Diamagnetism and the Landau bound combined

A particle in the plane has H = Π² + V, where Π = p − A and ħ = 2m = 1. The field curl A is B = 3r + 4, and V = 4r² − 1/(2r). Enclose its lowest energy E₀ over all angular momenta.

Bounds are rounded outwards (lower ones down, upper ones up). Gaps and percentages come from the rounded numbers as printed.

As [Π₁, Π₂] = iB, Π² − B is a square. By the diamagnetic inequality also Π² ≥ div W − W² for any radial field W, with div W = W′ + W/r. Mixing them in shares θ and 1 − θ gives H ≥ U = V + θB + (1 − θ)(div W − W²).

θ = 0 with W = 3r/2 + 1/2 has
  U = 4r² − 1/(2r) + (−9r²/4 − 3r/2 + 11/4 + 1/(2r)) = 7r²/4 − 3r/2 + 11/4
  U − 17/7 = 7r²/4 − 3r/2 + 9/28 = (7/4)(r − 3/7)² ≥ 0
so E₀ ≥ 17/7 > 2.42.

θ = 1/2 with W = 5r/2 + 1 has
  U = 4r² − 1/(2r) + (1/2)(3r + 4) + (1/2)(−25r²/4 − 5r + 4 + 1/r) = 7r²/8 − r + 4
  U − 26/7 = 7r²/8 − r + 2/7 = (7/8)(r − 4/7)² ≥ 0
so E₀ ≥ 26/7 > 3.71.

Upper bound. Take A azimuthal, of size r² + 2r. Radial states see the potential r⁴ + 4r³ + 8r² − 1/(2r). The state ψ = e^(−a²r²/2) has ⟨rⁿ⁺²⟩/⟨rⁿ⟩ = (n + 2)/(2a²) and ⟨r⟩ = √π/(2a), and kinetic energy a². So ⟨H⟩ = a² + 2/a⁴ + 3√π/a³ + 8/a² − √π·a/2, which has a minimum near a = 2.02, and a = 2 gives E₀ ≤ 4 + 1/8 + 3√π/8 + 2 − √π = 49/8 − 5√π/8 < 5.02.

So 3.71 ≤ E₀ ≤ 5.02, a gap of 22% of ⟨Π²⟩ (5.86). Numerically (uncertified) E₀ ≈ 4.990. On the same scale the lower bounds 2.42 and 3.71 miss it by 44% and 22%, and the upper by 0.51%.